Weighted clusters for the spin-1/2 Heisenberg model on the bond-decorated PtS net, J = (1, 1)

Spins 1/2 sit on the infinite PtS net with an extra site on every bond. Its 3D cell has twelve sites (A1, A2, B1, B2, C1 to C8), and C3(0,1,0) is C3 shifted by (0,1,0) cells. Each cell's 16 bonds form two symmetry classes:
class 1, J₁ = 1: A1–C1, A1–C2, A1–C3(0,1,0), A1–C7, A2–C4, A2–C5, A2–C6, A2–C8 (making four-arm stars)
class 2, J₂ = 1: B1–C1, B1–C3, B1–C4, B1–C5(−1,0,0), B2–C2(0,0,−1), B2–C6(−1,0,0), B2–C7(0,−1,−1), B2–C8 (making four-arm stars)
H = Σ J Sᵢ·Sⱼ counts each bond once, with ħ = 1. Bound the ground-state energy per site, e.

Bounds are rounded outwards (lower ones down, upper ones up). Unless stated otherwise, gaps and percentages come from the printed numbers.

Let c₁, c₂ be the means of ⟨S·S⟩ over each class. Then e = (2/3)c₁ + (2/3)c₂. Adding angular momenta shows 4c₁ ≥ −3/2 on a four-arm star (A1, C1, C2, C7, C3(0,1,0)) and 4c₂ ≥ −3/2 on a four-arm star (B1, C1, C3, C4, C5(−1,0,0)). Multiplying by 1/6 and 1/6 and summing gives e ≥ −0.5000.

Any state bounds e from above. These repeat a unit along the given cell vectors, perhaps with commuting or disjoint gates on top, so that interval arithmetic can evaluate them on the infinite lattice.
optimized unit | repeated by | e ≤
twelve unentangled spins | (1,0,0) (0,1,0) (0,0,1) | −0.3333
twelve spins with 16 commuting gates exp(−iθSᶻSᶻ), one a bond, in local axes | (1,0,0) (0,1,0) (0,0,1) | −0.4619
one 13-site and one 11-site cluster | (1,1,0) (1,−1,0) (0,0,1) | −0.4427
one 13-site and one 11-site cluster joined by two 4-site and four 3-site gates | (1,1,0) (1,−1,0) (0,0,1) | −0.4730

For Anderson's cluster bound, spread one cell's total couplings, 8 for c₁ and 8 for c₂, over the matching terms in a cluster, to make an operator W. Averaged over its symmetry copies, ⟨W⟩ = 12e in the ground state, so e ≥ λ/12 for its lowest eigenvalue λ. The weights can be tuned, and other terms added with weights that cancel over equivalent places, since neither changes that average. These are six of 50 clusters tried with tuned weights, each the best trade-off of bound and simplicity in its size range, except V, picked as a weaker contrast:
I, C1 with its two neighbours and two further sites: C1, A1, B1, C2, C3
II, C1 with its two neighbours and five further sites: C1, A1, B1, C3, C3(0,1,0), C7, C4, C5(−1,0,0)
III, C1 with its two neighbours and eight further sites: C1, A1, B1, C2, C3, C3(0,1,0), C7, C4, C5(−1,0,0), A2, A2(−1,0,0)
IV, C1 with its two neighbours and ten further sites: C1, A1, B1, C2, C3, C3(0,1,0), C7, B2(0,0,1), C4, C5(−1,0,0), A1(0,−1,0), B2(0,1,1), C7(0,−1,0)
V, B1 with its four neighbours and eight further sites: B1, C1, C3, C4, C5(−1,0,0), A1, A2, A1(0,−1,0), A2(−1,0,0), C2, C8, C6(−1,0,0), C7(0,−1,0)
VI, an octagon with its eight neighbours: A1, C1, B1, C3, A1(0,−1,0), C7(0,−1,0), B2(0,0,1), C2, C4, C5(−1,0,0), C8(0,0,1), C6(−1,0,1), C7, C1(0,−1,0), C2(0,−1,0), C3(0,1,0)

The table has certified lower bounds on e, with the number of free weights in brackets. The gap is from a row's best bound to the best trial state's energy, relative to that energy's magnitude, 0.4730.
cluster | sites | bonds by class | equal weights | tuned weights | added pair terms | added four-site terms | gap | seconds
I | 5 | 2+2 | −0.6427 | −0.6229 (2) | none free | none free | 32% | <0.1
II | 8 | 3+4 | −0.5204 | −0.5168 (4) | −0.5102 (6) | −0.5100 (11) | 7.8% | 0.2
III | 11 | 6+4 | −0.5349 | −0.4922 (6) | −0.4826 (15) | −0.4817 (76) | 1.8% | 30
IV | 13 | 6+7 | −0.5423 | −0.4917 (10) | −0.4810 (38) | not run | 1.7% | 9
V | 13 | 8+4 | −0.5542 | −0.5429 (1) | −0.5425 (3) | −0.5415 (13) | 14% | 0.8
VI | 16 | 8+8 | −0.4891 | −0.4862 (2) | −0.4813 (4) | not run | 1.8% | 8
On IV, tuned weights close 73% of the gap from −0.5423 and added pair terms 15%. The 11 sites of III beat the 13 of V by 0.0598.

Number the sites of VI from 1 to 16. Each row's terms share its weight evenly.
for | terms | equal weight | mean in a ground state of that W | tuned weight
c₁ | 1–2, 1–8, 4–5, 5–6 | 4 | −0.335 | 4.5
c₁ | 1–13, 1–16, 5–14, 5–15 | 4 | −0.399 | 3.5
c₂ | 2–3, 3–4, 6–7, 7–8 | 4 | −0.335 | 4.5
c₂ | 3–9, 3–10, 7–11, 7–12 | 4 | −0.399 | 3.5
Equal weights let c₂ be −0.399 on 3–9 but −0.335 on the equivalent 2–3. Tuning gives these two terms the weights 0.88 and 1.1, and both means become −0.365 in a mixture of the tuned W's lowest states. For total Sᶻ = 2, 3, 4, 5, 6, W's lowest levels are −5.8339, −5.8339, −5.8339, −3.8806, −1.5708, and no other sector goes below the least of them. With these rounded weights, interval Cholesky factorization proves W ≥ −5.8339, so e ≥ −0.4862.

That optimum still tells apart operators that the lattice makes equivalent. Added terms equalize the sets (a) and (b) in turn.
set | added terms | mean just before its turn | weight
(a) | S·S on 2–4, 6–8 | 0.212 | −0.87
(a) | S·S on 9–10, 11–12 | 0.250 | 0.87
(b) | S·S on 2–8, 4–6 | 0.213 | −0.87
(b) | S·S on 13–16, 14–15 | 0.250 | 0.87
The four earlier weights are now 4.51, 3.49, 4.51, 3.49. With this rounding, W ≥ −5.7755, so e ≥ −0.4813, a gain of 0.0049. With unrounded weights, the two steps bring 54% and 46% of the gain.

The best lower bound is the table's entry for IV with added pair terms, whose certificate isn't printed. So −0.4810 ≤ e ≤ −0.4730, which is 0.1397 to 0.1477 below the unentangled state's −0.3333. Quantum Monte Carlo on 1728 sites at temperature 1/40 gives an uncertified −0.4753 ± 0.0001, 71% of the way from the lower bound to the upper.
uncertified mean | optimum of cluster IV | best trial state | difference × coefficient in e
c₁ | −0.3610 | −0.3550 | 0.0040
c₂ | −0.3605 | −0.3546 | 0.0039
The last column adds up to 0.0079, which differs from cluster IV's gap of 0.0080 owing to rounding.

Retuning cluster IV, without added terms, at other values of J₂ gives these bounds, beside its uncertified means:
J₂ | e ≥ | c₁ | c₂
0.25 | −0.3083 | −0.37 | −0.36
0.5 | −0.3691 | −0.37 | −0.37
0.75 | −0.4303 | −0.37 | −0.37
1.25 | −0.5532 | −0.37 | −0.37
1.5 | −0.6148 | −0.37 | −0.37
2 | −0.7382 | −0.37 | −0.37
Used as a trial state at another J₂, the original ground state has energy e + ((2/3)c₂)(J₂ − 1), which can't be below that row's bound. Since e ≤ −0.4730, J₂ = 2 gives c₂ ≥ (−0.7382 + 0.4730)/(2/3) ≥ −0.398 and J₂ = 0.25 gives c₂ ≤ (−0.3083 + 0.4730)/(−0.5) ≤ −0.329.